Ground-state energy in 6 dimensions of jellium with the inverse-cube repulsion 1/r³

Identical classical particles lie in 6 dimensions at mean density 1, with the pair energy v(r) = 1/r³. A uniform neutralizing background removes the k = 0 Fourier component. Bound e₀, the infimum of the energy per particle e over all periodic configurations, with any cell and any number of particles in it.

Bounds are rounded outwards (lower ones down, upper ones up). Gaps come from the printed bounds.

The potential is a mixture of Gaussians, v = ∫ exp(−τr²) dμ with dμ = τ^(1/2) dτ/Γ(3/2). Each is positive and has a positive transform, so it contributes at least the larger of 0 and [(π/τ)³ − 1]/2, before the background is subtracted. So split v at τ = π into the narrow part s = Γ(3/2, πr²)/(Γ(3/2) r³) and the wide part w, with ŵ(k) = ∫₀^π (π/τ)³ exp(−π²k²/τ) dμ. Poisson summation gives
e = b + ½ Σ n s(r) + ½ Σ m ŵ(k),
where n is the mean number of partners at distance r, m ≥ 0 is the Bragg intensity at |k| > 0 (1 for each reciprocal vector of a lattice), and transforms use exp(−2πik·x). Both sums are nonnegative, as in Onsager's argument, so e₀ ≥ b = [−ŝ(0) − w(0)]/2 ≈ (−4.188790205 − 4.188790205)/2, which rounds down to −4.1887903.

The lowest six of 8 crystals, with both sums taken over all shells and their tails bounded:
crystal | first two r (n) | ½ Σ n s | first two k (m) | ½ Σ m ŵ | e, at most
E₆ | 1.29 (72), 1.825 (270) | 0.253848 | 1.265 (54), 1.55 (72) | 0.257822 | −3.677120
E₆* | 1.265 (54), 1.55 (72) | 0.257822 | 1.29 (72), 1.825 (270) | 0.253848 | −3.677120
D₆⁺ | 1.225 (32), 1.414 (60) | 0.271669 | 1.225 (32), 1.414 (60) | 0.271669 | −3.645452
D₆ | 1.26 (60), 1.782 (252) | 0.2857490 | 1.122 (12), 1.375 (64) | 0.3086774 | −3.594363
D₆* | 1.122 (12), 1.375 (64) | 0.3086774 | 1.26 (60), 1.782 (252) | 0.2857490 | −3.594363
A₆ | 1.203 (42), 1.701 (210) | 0.348989 | 1.089 (14), 1.406 (42) | 0.386635 | −3.453166

The sums can't both be small. For any radial Schwartz function g, Σ n g(r) − Σ m ĝ(k) = ĝ(0) − g(0), so g ≤ s and ĝ ≥ −ŵ give Cohn and Kumar's bound e₀ ≥ b + [ĝ(0) − g(0)]/2. One shell, the same in r and k, satisfies this identity for every cubic in x = πr² times e⁻ˣ if 2x² − 15x + 20 = 0 and n = m = eˣ/((2/3)x − 1). The larger root is x = 5.766, so r = 1.3547 and n = 112.2. A cubic can thus gain at most (112.2/2)(0.003690 + 0.003690), which rounds up to 0.415. With x = πr² and y = πk², the transform takes x, x², x³ times e⁻ˣ to 3 − y, 12 − 8y + y², 60 − 60y + 15y² − y³ times e⁻ʸ. So
g = (−0.409 + 0.0588x + 0.16x² − 0.0214x³) e⁻ˣ has
ĝ = (0.4034 − 0.0548y − 0.161y² + 0.0214y³) e⁻ʸ.
Interval arithmetic proves both inequalities for this pair, which gains 0.4062: e₀ ≥ −3.79.

Optimized polynomials, verified in the same way. Gaps are relative to the correlation energy, 3.677, by which the upper bound undercuts the 0 of uncorrelated particles. The shells (uncertified) are the first with a weight over 0.001 in the relaxed optimum, the cheapest n, m ≥ 0 that obey Poisson's formula to that degree. No configuration need have them.
degree | r (n) | k (m) | lower bound | gap | seconds
3 | 1.355 (112) | 1.355 (112) | −3.7747 | 2.7% | 0.07
7 | 1.321 (89), 2 (670) | 1.321 (89), 2 (670) | −3.7275 | 1.4% | 0.09
11 | 1.317 (86.1), 1.957 (518) | 1.317 (86.1), 1.957 (518) | −3.7213 | 1.2% | 0.1
19 | 1.315 (85.3), 1.943 (470) | 1.315 (85.3), 1.943 (470) | −3.7196 | 1.2% | 0.1
31 | 1.315 (85.3), 1.942 (467) | 1.315 (85.3), 1.942 (467) | −3.719451 | 1.2% | 0.3
So −3.719451 ≤ e₀ ≤ −3.677120.

On the E₆ crystal, the slack n (s − g)/2 or m (ŵ + ĝ)/2 of the last g is shared as 5.8% at r = 1.29, 12.3% at r = 1.825, 2.7% at r = 2.235, 21.1% at k = 1.265, 53.9% at k = 1.55, 1.5% at k = 2.001 and 2.7% farther out.

With the g of degree 31, Σ n (s − g) is at most twice the gap of 0.042331 in any configuration at least as good as the best crystal here. For r ≤ 1.05, s − g ≥ 0.033, so a particle averages at most 2.6 partners there, where an ideal gas has 6.9.